Self-gravitating matter in 2D: 11 fermions (6 up, 5 down)

In the 2D continuum, with ħ = G = m = 1, 11 fermions (6 up, 5 down) have H = Σ pᵢ²/2 − Σ 1/rᵢⱼ, with 55 pairs. Bound the lowest energy E at zero total momentum.

Final and intermediate bounds are rounded outwards (lower ones down, upper ones up). Gaps come from the printed bounds.

1. Pairs. Since Σ pᵢ² = Σ (pᵢ − pⱼ)²/11, H is 2/11 of a sum over pairs of −∇² − 11/(2r), whose lowest even and odd levels are −121/4 and −121/36. Ignoring the Pauli principle, E ≥ −10·(121/4) = −302.5.
The swaps of internal states sum to at least the total content (column − row) of the Young diagram with rows 6, 5, which is 15 + 5 = 20. So on average at least 75/2 pairs are odd in space, and E ≥ −(2/11)((35/2)(121/4) + (75/2)(121/36)) = −715/6 ≥ −119.17.

2. Each particle as a nucleus. Following Lévy-Leblond, H = Σᵢ Σⱼ (pⱼ²/20 − 1/(2rᵢⱼ)) over j ≠ i. For each i the other 10 are independent fermions with levels −5/(4n²), where n = 1/2, 3/2, 5/2, … has 1, 3, 5, … orbitals.
For eleven choices of i they fill the shells as 2, 6, 2, and Σ 1/n² = 2/(1/4) + 6/(9/4) + 2/(25/4) = 824/75.
So E ≥ −(5/4)·(11·(824/75)) = −2266/15 ≥ −151.07.

3. A determinant. Fill the unit oscillator's orbitals, labelled by right and left circular quanta: (0,0) (1,0) (0,1) (2,0) (1,1) (0,2) for spin up; (0,0) (1,0) (0,1) (2,0) (1,1) for spin down. The pair distribution follows from the form factors ⟨a|e^(ik·r)|b⟩, quoted without e^(−x/2), where x = k²/2. Each mode contributes the Laguerre polynomial Lₙ(y) on the diagonal, and the squared modulus (m!/n!)y^(n−m)[Lₘ^(n−m)(y)]² between m < n quanta, with y = x/2.
The diagonal form factors sum to 11 − 7x + 7x²/8, whose square is 121 − 154x + 273x²/4 − 49x³/4 + 49x⁴/64.
Exchange removes the sum of all squared moduli, 6 + 4x² − x³ + x⁴/4 (spin up) and 5 + 5x²/2 − x³/2 + 9x⁴/64 (spin down).
Halving the rest, Σ⟨e^(ik·rᵢⱼ)⟩ = (55 − 77x + 247x²/8 − 43x³/8 + 3x⁴/16)e^(−x). By Fourier transformation, xʲe^(−x) adds to ⟨rˢ⟩ the Gaussian's value times (−s/2)(1 − s/2)…(j − 1 − s/2).
In Σ⟨1/rᵢⱼ⟩ the powers of x count as 1, 1/2, 3/4, 15/8, … times √(π/2), which gives (55 − 77/2 + 741/32 − 645/64 + 315/256)·√(π/2) ≥ 38.612.
No particle can lose a quantum, so the centre of mass is in its ground state, and the relative motion has the oscillator energy 14 + 10 = 24, half of it kinetic.
The best dilation gives E ≤ −38.612²/48 ≤ −31.06. Jensen's inequality with Σ⟨rᵢⱼ²⟩ = 264 would have given only −55³/(264·48) ≤ −13.12.

Result: −119.17 ≤ E ≤ −31.06. Relative to the trial state's total binding, 31.06, the gaps are 874% (pairs), 284% (even and odd pairs) and 386% (Lévy-Leblond). As bosons in one Gaussian, the 11 would reach −(55·√(π/2))²/20 ≤ −237.58, so the Pauli principle costs at least 118.41.

Second case. With ħ = G = m = 1, 11 fermions with 3, 3, 3 and 2 in four internal states have H = Σ pᵢ²/2 − Σ 1/rᵢⱼ, with 55 pairs.

1. Pairs. Since Σ pᵢ² = Σ (pᵢ − pⱼ)²/11, H is 2/11 of a sum over pairs of −∇² − 11/(2r), whose lowest even and odd levels are −121/4 and −121/36. Ignoring the Pauli principle, E ≥ −10·(121/4) = −302.5.
The swaps of internal states sum to at least the total content (column − row) of the Young diagram with rows 3, 3, 3, 2, which is 3 + 0 − 3 − 5 = −5. So on average at least 25 pairs are odd in space, and E ≥ −(2/11)(30·(121/4) + 25·(121/36)) = −3245/18 ≥ −180.28.

2. Each particle as a nucleus. Following Lévy-Leblond, H = Σᵢ Σⱼ (pⱼ²/20 − 1/(2rᵢⱼ)) over j ≠ i. For each i the other 10 are independent fermions with levels −5/(4n²), where n = 1/2, 3/2, 5/2, … has 1, 3, 5, … orbitals.
For eleven choices of i they fill the shells as 4, 6, and Σ 1/n² = 4/(1/4) + 6/(9/4) = 56/3.
So E ≥ −(5/4)·(11·(56/3)) = −770/3 ≥ −256.67.

3. A determinant. Fill the unit oscillator's orbitals, labelled by right and left circular quanta: (0,0) (1,0) (0,1) for three internal states; (0,0) (1,0) for one internal state. The squared form factors between different orbitals are x/2 for (0,0)(1,0), (0,0)(0,1); x²/4 for (1,0)(0,1).
The diagonal form factors sum to 11 − 7x/2, whose square is 121 − 77x + 49x²/4.
Exchange removes the sum of all squared moduli, 3 + x² (each of three internal states) and 2 + x²/4 (one internal state).
Halving the rest, Σ⟨e^(ik·rᵢⱼ)⟩ = (55 − 77x/2 + 9x²/2)e^(−x).
In Σ⟨1/rᵢⱼ⟩ the powers of x count as 1, 1/2, 3/4 times √(π/2), which gives (55 − 77/4 + 27/8)·√(π/2) ≥ 49.035.
No particle can lose a quantum, so the centre of mass is in its ground state, and the relative motion has the oscillator energy 7 + 10 = 17, half of it kinetic.
The best dilation gives E ≤ −49.035²/34 ≤ −70.71. Jensen's inequality with Σ⟨rᵢⱼ²⟩ = 187 would have given only −55³/(187·34) ≤ −26.16.

Result: −180.28 ≤ E ≤ −70.71. Relative to the trial state's total binding, 70.71, the gaps are 328% (pairs), 155% (even and odd pairs) and 263% (Lévy-Leblond). As bosons in one Gaussian, the 11 would reach −(55·√(π/2))²/20 ≤ −237.58, so the Pauli principle costs at least 57.3.

Third case. With ħ = G = m = 1, 11 fermions with 2, 2, 2, 2, 2 and 1 in six internal states have H = Σ pᵢ²/2 − Σ 1/rᵢⱼ, with 55 pairs.

1. Pairs. Since Σ pᵢ² = Σ (pᵢ − pⱼ)²/11, H is 2/11 of a sum over pairs of −∇² − 11/(2r), whose lowest even and odd levels are −121/4 and −121/36. Ignoring the Pauli principle, E ≥ −10·(121/4) = −302.5.
The swaps of internal states sum to at least the total content (column − row) of the Young diagram with rows 2, 2, 2, 2, 2, 1, which is 1 − 1 − 3 − 5 − 7 − 5 = −20. So on average at least 35/2 pairs are odd in space, and E ≥ −(2/11)((75/2)(121/4) + (35/2)(121/36)) = −3905/18 ≥ −217.0.

2. Each particle as a nucleus. Following Lévy-Leblond, H = Σᵢ Σⱼ (pⱼ²/20 − 1/(2rᵢⱼ)) over j ≠ i. For each i the other 10 are independent fermions with levels −5/(4n²), where n = 1/2, 3/2, 5/2, … has 1, 3, 5, … orbitals.
For ten choices of i they fill the shells as 6, 4, and Σ 1/n² = 6/(1/4) + 4/(9/4) = 232/9.
For one choice of i they fill the shells as 5, 5, and Σ 1/n² = 5/(1/4) + 5/(9/4) = 200/9.
So E ≥ −(5/4)·(10·(232/9) + 200/9) = −350.

3. A determinant. Fill the unit oscillator's orbitals, labelled by right and left circular quanta: (0,0) (1,0) for five internal states; (0,0) for one internal state. The squared form factors between different orbitals are x/2 for (0,0)(1,0).
The diagonal form factors sum to 11 − 5x/2, whose square is 121 − 55x + 25x²/4.
Exchange removes the sum of all squared moduli, 2 + x²/4 (each of five internal states) and 1 (one internal state).
Halving the rest, Σ⟨e^(ik·rᵢⱼ)⟩ = (55 − 55x/2 + 5x²/2)e^(−x).
In Σ⟨1/rᵢⱼ⟩ the powers of x count as 1, 1/2, 3/4 times √(π/2), which gives (55 − 55/4 + 15/8)·√(π/2) ≥ 54.049.
No particle can lose a quantum, so the centre of mass is in its ground state, and the relative motion has the oscillator energy 5 + 10 = 15, half of it kinetic.
The best dilation gives E ≤ −54.049²/30 ≤ −97.3. Jensen's inequality with Σ⟨rᵢⱼ²⟩ = 165 would have given only −55³/(165·30) ≤ −33.6.

Result: −217.0 ≤ E ≤ −97.3. Relative to the trial state's total binding, 97.3, the gaps are 211% (pairs), 123% (even and odd pairs) and 260% (Lévy-Leblond). As bosons in one Gaussian, the 11 would reach −(55·√(π/2))²/20 ≤ −237.5, so the Pauli principle costs at least 20.5.